Orientation of OCS in 300 kV/cm and 150 GW/cm²

Treat OCS as a rigid linear rotor with B = 6.098 GHz. A static field of 300 kV/cm acts on its dipole of 0.79 D, and a nonresonant laser of 150 GW/cm², polarized along that field, acts on its polarizability anisotropy of 3.7 Å³ (B3LYP/def2-TZVPPD). The coupling is 0.5034 GHz per D·kV/cm and 0.3163 GHz per Å³·GW/cm². In units of B, rounded, with constants dropped and nuclear spin ignored,

H = J² − 19.6 cos θ − 28.8 cos²θ,

where θ is the angle between axis and field. The angular momentum J has projection M = 3 on the field. Bound the lowest energy E in this sector, and its ⟨cos θ⟩. All claims are about this model, not about experiment.

Bounds, including derived ones and the tabulated min U and max U, are rounded outwards (lower ones down, upper ones up). Slacks come from the printed numbers.

Put c = cos θ and write the state's θ dependence as (1 − c²)^(3/2)f(c). Then H takes f to −(1 − c²)f″ + 8cf′ + (12 − 19.6c − 28.8c²)f. Dropping the derivatives gives E ≥ −36.40, from c = 1. The field-free state f = 1 has ⟨c⟩ = 0 and ⟨c²⟩ = 1/9, so E ≤ 8.80.

For f = exp(∫W dc) the local energy is

U = 12 − 19.6c − 28.8c² + 8cW − (1 − c²)(W′ + W²),

and Barta's inequalities put E between its least and greatest values on [−1, 1]. The least is concave in W, so finding a good polynomial W is a convex problem.

W = 2.5 gives U = 5.75 + 0.4c − 22.55c², with minima −17.2 at c = −1 and −16.4 at c = 1.

W = 2.7 + 2.1c gives U = 2.61 − 9.34c − 7.02c² + 11.34c³ + 4.41c⁴, with minima −2.000 at c = −1 and −2.531 at c = 0.64.

W = 3.2474 + 1.876c − 0.797c² gives U ≈ −0.4216 − 4.211c + 0.2866c² + 7.2046c³ − 2.2922c⁴ − 2.9903c⁵ + 0.6352c⁶, with minima −1.795 at c = −1, −1.795 at c = 0.56 and −1.789 at c = 1.

In the table, Ritz's upper bound uses a polynomial f of one degree more than W. Degree 25 gives E ≤ −1.66375615, which is 10.5 below the field-free state's energy. Slack is the distance from min U up to that bound, relative to 10.5. The moments are those of the dual optimum, an uncertified distribution on the lowest points of U.

degree of W | min U | slack | max U | Ritz | ⟨c⟩ | ⟨c²⟩ | time
0 | −18 | 156% | 5.8 | 3.8 | 0.000 | 1.000 | 30 ms
1 | −2.54 | 8.3% | 4.7 | 0.4 | 0.569 | 0.435 | 40 ms
2 | −1.80 | 1.3% | 0.9 | −1.06 | 0.599 | 0.408 | 70 ms
3 | −1.6709 | 0.068% | −1.30 | −1.53 | 0.603 | 0.404 | 100 ms
5 | −1.663791 | 0.00033% | 1.8 | −1.6615 | 0.603 | 0.403 | 200 ms
7 | −1.663775 | 0.00018% | 0.5 | −1.663742 | 0.603 | 0.403 | 300 ms
10 | −1.6637576 | 1.4×10⁻⁵% | −1.612 | −1.66375615 | 0.603 | 0.403 | 600 ms

The state of degree 25 has ⟨c⟩ = 0.603 and ⟨c²⟩ = 0.403. Altogether −1.6637576 ≤ E ≤ −1.66375615, or about −10.15 GHz for OCS. Barta's lower bound is closer than Ritz's upper one at degree 1, 2, 3 and 5. The constant W = 19.6/8 would make U flat, and the bound exact, if the cos²θ coupling were W² ≈ 6.00 in place of 28.8.

E is concave in the coupling x = 19.6 of cos θ, with slope −⟨cos θ⟩. Lower bounds on either side (each from its own W), with the Ritz bound at x (rounded up), therefore enclose the slope. W of degree 0 gives E ≥ −17 at x = −10.4 and E ≥ −22 at 49.6, so (−17 + 1)/30 ≤ ⟨cos θ⟩ ≤ (−1 + 22)/30, or −0.6 ≤ ⟨cos θ⟩ ≤ 0.7. W of degree 1 gives E ≥ 2.8 at x = 9.6 and E ≥ −8.5 at 29.6, so (2.8 + 1.6)/10 ≤ ⟨cos θ⟩ ≤ (−1.6 + 8.5)/10, or 0.44 ≤ ⟨cos θ⟩ ≤ 0.69. W of degree 10 gives E ≥ −1.6456693 at x = 19.57 and E ≥ −1.6818507 at 19.63, so (−1.6456693 + 1.6637561)/0.03 ≤ ⟨cos θ⟩ ≤ (−1.6637561 + 1.6818507)/0.03, or 0.60289 ≤ ⟨cos θ⟩ ≤ 0.60316. The mean dipole of OCS along the field is between 0.47628 and 0.47650 D.

Gaps and ratios use the printed bounds unless stated. Intermediate decimals and uncertified values are each rounded from full precision. The final lower bound is the table's at degree 10.